Closed-walk bounds for the Γ-matrix Kitaev model on the line graph of the CdSO₄ net, K = (1, 2, 3)

Eight-level systems, each with seven anticommuting Hermitian matrices Γ that square to 1, sit on the infinite line graph of the CdSO₄ net (a site on each of its bonds, with two sites joined if those bonds meet). Its 3D cell has four sites (A1, A2, B1, B2), and B1(−1,0,0) is B1 shifted by (−1,0,0) cells. Each cell's twelve bonds form three symmetry classes:
class 1, K₁ = 1: A1–B1, A1–B1(−1,0,0), A1–B2(0,0,−1), A1–B2(−1,0,−1), A2–B1, A2–B1(0,1,0), A2–B2, A2–B2(0,1,0) (making a connected net)
class 2, K₂ = 2: A1–A1(1,0,0), A2–A2(0,1,0) (making chains)
class 3, K₃ = 3: B1–B2, B1–B2(0,0,−1) (making chains)
A site uses a different Γ for each of its bonds in H = Σ K ΓᵢΓⱼ. Bound the ground-state energy per site, e, without assuming a flux sector.

Bounds are rounded outwards (lower ones down, upper ones up), and any percentage after “over” down. Gaps come from the printed bounds.

Kitaev's mapping turns H into free Majorana fermions with conserved bond signs uᵢⱼ = −uⱼᵢ = ±1. For the best signs, e = −⟨|ε|⟩/2, averaged over the eigenvalues ε of Mᵢⱼ = iKuᵢⱼ. Row sums show |ε| ≤ 10. The moments μₙ = ⟨εⁿ⟩ count closed walks, and odd loops cancel against their reverses. Let w₁, w₂, w₃ be the mean product of iu around these loops, from −1 (π flux) to 1:
w₁: A1–B1–B2(0,0,−1)–A1(1,0,0), four squares a cell
w₂: A1–B1–A1(1,0,0)–B2(0,0,−1), two squares a cell
w₃: A1–B1–B2–A1(0,0,1)–B2(−1,0,0)–B1(−1,0,0), two hexagons a cell
With ΣK² = 12 at A1 and 22 at B1,
  μ₂ = 17
  μ₄ = 527 + 48w₁ + 4w₂
  μ₆ = 19604 + 3672w₁ + 306w₂ + 54w₃
  μ₈ = 792387 + 220992w₁ + 17856w₂ + 6480w₃ + 20680v
where −1 ≤ v ≤ 1 averages the 188 further loops a cell that 8 steps can trace.

Cauchy–Schwarz gives e ≥ −√μ₂/2 ≥ −2.0616. An even polynomial that touches t = |ε| from above at 3 and 6 uses more:
  32076 + 6075t² − 108t⁴ + t⁶ − 26244t = (t − 3)²(t − 6)²(99 + 18t + t²) ≥ 0.
Averaging gives 26244⟨|ε|⟩ ≤ 98039 − 1512w₁ − 126w₂ + 54w₃, which is at most 99731, at w₁ = −1, w₂ = −1 and w₃ = 1. So e ≥ −99731/52488 > −1.9001.

For a trial sector, take u = 1 along each bond as listed, but −1 on A1–B1(−1,0,0), A2–B2, A2–A2(0,1,0), B1–B2(0,0,−1), A1(0,1,0)–B1(−1,1,0), A2(0,1,0)–B2(0,1,0), A1(0,1,0)–A1(1,1,0) and B1(0,1,0)–B2(0,1,0), repeated by (1,1,0), (1,−1,0) and (0,0,1). Then w₁ = −1, w₂ = −1 and w₃ = 1, and this sector has μ₄ = 475 and μ₆ = 15680. Hölder's inequality gives e ≤ −√(μ₂³/μ₄)/2 ≤ −1.6080, and polynomials under |ε| of degree 8 and 32 give −1.7554 and −1.8368. An uncertified band sum is −1.8426.

Any even polynomial above |ε| on [0, 10] bounds e from below once every loop is given its worst flux. A linear program picks one of each degree, and Sturm's theorem checks it. The last two columns describe the uncertified optimum, and like the gap they use the loop relations.
degree | loop types | e ≥ | with loop relations | relative gap to −1.8368 | touches at t | w₁, w₂, w₃
2 | 0 | −2.0616 | −2.0616 | 12% | 4.1 | –
4 | 2 | −2.0019 | −2.0019 | 9.0% | 3.8, 10.0 | −1, −1
6 | 3 | −1.8950 | −1.8950 | 3.2% | 2.5, 5.9 | −1, −1, 1
8 | 31 | −1.8943 | −1.8879 | 2.8% | 2.4, 5.8, 10.0 | −1, −1, 1
10 | 275 | −1.8882 | −1.8625 | 1.4% | 1.8, 4.5, 6.3 | −1, −1, 1
The 2848 loop relations at degree 10 are among the linear inequalities that follow when two loops' signs fix that of a third.

The best lower bound is the table's entry for degree 10 with loop relations, from a separate polynomial that isn't printed. So −1.8625 ≤ e ≤ −1.8368. At degree 10 with the loop relations, w₁ ≥ −0.02 would force e ≥ −1.8366, so over 51% of those squares have π flux; and w₂ ≥ 0.69 would force e ≥ −1.8366, so over 15% of those squares have π flux. The 0.0257 between the bounds is too wide for this energy argument to fix the sign of w₂ or w₃.